Effective mass along ∇x from the ground state's density, in a hexagonal lattice with space group P622

In the infinite continuum, H = −∇² + (∇²√ρ)/√ρ has ground state √ρ, where

ρ = 1 + 0.2 C₁ + 0.15 C₂
C₁ = cos z
C₂ = [cos(3x − 2y) − cos(3x − y) − cos(2x − 3y) + cos(2x + y) + cos(x − 3y) − cos(x + 2y)] sin z

The coordinates are the phases of the reciprocal basis vectors, in which ∇² = ∂x² + ∂x∂y + ∂y² + 1.5∂z². For small k along ∇x the lowest band is φ|k|². Bound φ = m/m*, which is also a mean-field condensate's superfluid fraction at this density.

Bounds and percentage ranges are rounded outwards (lower limits down, upper ones up). Percentages come from the printed numbers.

For periodic u, the state √ρ exp(iκ(x + u)) has energy κ²J, where J = ⟨ρ|∇(x + u)|²⟩ is a mean over the cell. The best u is exact to order κ², so φ = min J. Subdividing the cell proves 0.38 ≤ ρ ≤ 1.62, so φ ≥ 0.38. By Cauchy–Schwarz, any conserved current also gives a lower bound. A uniform one gives φ ≥ 1/⟨1/ρ⟩ ≥ 0.93. At fixed x, ρ averages to 1, so no u(x) improves on φ ≤ 1.

Any u has a residual r = ∇·ρ∇(x + u), and correcting it would lower J by exactly ⟨r (−∇·ρ∇)⁻¹ r⟩. Replacing ρ there by its extremes puts the minimum between J − R/0.38 and J − R/1.62, where R = ⟨r (−∇²)⁻¹ r⟩. These 24 waves are needed, with −∇²f = tf:

wave | t | mean square
f₁ = sin(3x − y) sin z − sin(2x + y) sin z | 8.5 | 1/2
f₂ = sin(3x − 2y) sin z − sin(x + 2y) sin z | 8.5 | 1/2
f₃ = sin(2x − 3y) sin z + sin(x − 3y) sin z | 8.5 | 1/2
f₄ = sin y + sin(x − y) | 1 | 1
f₅ = sin(3x − 2y) + sin(x + 2y) | 7 | 1
f₆ = sin(2x − 3y) − sin(x − 3y) | 7 | 1
f₇ = sin y cos 2z + sin(x − y) cos 2z | 7 | 1/2
f₈ = sin(4x − 2y) + sin(2x + 2y) | 12 | 1
f₉ = sin(3x − y) sin 2z − sin(2x + y) sin 2z | 13 | 1/2
f₁₀ = sin(3x − 2y) cos 2z + sin(x + 2y) cos 2z | 13 | 1/2
f₁₁ = sin(2x − 3y) cos 2z − sin(x − 3y) cos 2z | 13 | 1/2
f₁₂ = sin 4y + sin(4x − 4y) | 16 | 1
f₁₃ = sin(4x − 2y) cos 2z + sin(2x + 2y) cos 2z | 18 | 1/2
f₁₄ = sin(5x − y) + sin(4x + y) | 21 | 1
f₁₅ = sin(5x − 4y) + sin(x + 4y) | 21 | 1
f₁₆ = sin 4y cos 2z + sin(4x − 4y) cos 2z | 22 | 1/2
f₁₇ = sin 5x | 25 | 1/2
f₁₈ = sin(6x − 3y) + sin(3x + 3y) | 27 | 1
f₁₉ = sin(5x − y) cos 2z + sin(4x + y) cos 2z | 27 | 1/2
f₂₀ = sin(5x − 4y) cos 2z + sin(x + 4y) cos 2z | 27 | 1/2
f₂₁ = sin(6x − 2y) + sin(4x + 2y) | 28 | 1
f₂₂ = sin 5x cos 2z | 31 | 1/4
f₂₃ = sin(6x − 3y) cos 2z + sin(3x + 3y) cos 2z | 33 | 1/2
f₂₄ = sin(6x − 2y) cos 2z + sin(4x + 2y) cos 2z | 34 | 1/2

∇x·∇C₁ = 0 and ∇x·∇C₂ = 2.5 f₁ − 2 f₂ + 0.5 f₃. So u = 0 has r = 0.375 f₁ − 0.3 f₂ + 0.075 f₃ and R = 0.375²×(1/2)/8.5 + 0.3²×(1/2)/8.5 + 0.075²×(1/2)/8.5 ≈ 0.013897, giving 0.963 ≤ φ ≤ 0.992. Next vary u in f₁.

−∇·(C₁∇f₁) = 5 f₉
−∇·(C₂∇f₁) = (1/8) f₄ − (7/8) f₅ − (7/8) f₆ − (7/8) f₇ + (3/2) f₈ + (13/8) f₁₀ + (13/8) f₁₁ + 2 f₁₂ − (9/4) f₁₃ − (21/8) f₁₄ − (21/8) f₁₅ − (11/4) f₁₆ + (25/4) f₁₇ + (27/8) f₁₈ + (27/8) f₁₉ + (27/8) f₂₀ − (7/2) f₂₁ − (31/4) f₂₂ − (33/8) f₂₃ + (17/4) f₂₄

With coefficient c₁, J = 1 − 0.375 c₁ + 4.25 c₁². Near its minimum, u = 0.044 f₁ has J ≈ 0.9917 and
r = 0.001 f₁ − 0.3 f₂ + 0.075 f₃ − 0.000825 f₄ + 0.005775 f₅ + 0.005775 f₆ + 0.005775 f₇ − 0.0099 f₈ − 0.044 f₉ − 0.010725 f₁₀ − 0.010725 f₁₁ − 0.0132 f₁₂ + 0.01485 f₁₃ + 0.017325 f₁₄ + 0.017325 f₁₅ + 0.01815 f₁₆ − 0.04125 f₁₇ − 0.022275 f₁₈ − 0.022275 f₁₉ − 0.022275 f₂₀ + 0.0231 f₂₁ + 0.05115 f₂₂ + 0.027225 f₂₃ − 0.02805 f₂₄.
Then R ≈ 0.00592 (its largest parts being 89% from f₂, 5.6% from f₃ and 1.3% from f₉), so 0.976 ≤ φ ≤ 0.989. The best u has the symmetry of ∇x·∇ρ, and all such waves up to a cutoff give:

symmetrized waves in u | J ≤ | φ ≥ | φ ≤ | width/(1 − φ) | time
26 with t ≤ 8.5 | 0.9861 | 0.9846 | 0.9858 | 8.3% | 2 ms
59 with t ≤ 14.5 | 0.98595 | 0.98487 | 0.98570 | 5.7% | 2 ms
135 with t ≤ 26.5 | 0.98577 | 0.98513 | 0.98562 | 3.4% | 13 ms
303 with t ≤ 44.5 | 0.985504 | 0.985463 | 0.985495 | 0.22% | 29 ms

So 1.014718 ≤ m*/m ≤ 1.014752. Second order in ρ − 1 gives 1 − 0.013897, which is provably too high, by 4.1% to 4.5% of 1 − φ. Along ∇z, φ lies in [0.9732, 0.9733], so that direction is heavier.

Changing the modulation gives:

ρ | second order | certified φ
1 + 0.1 C₁ + 0.075 C₂ | 0.9965 | [0.9964, 0.9965]
1 + 0.15 C₂ | 0.9861 | [0.9856, 0.9857]
1 + 0.2 C₁ | 1 | 1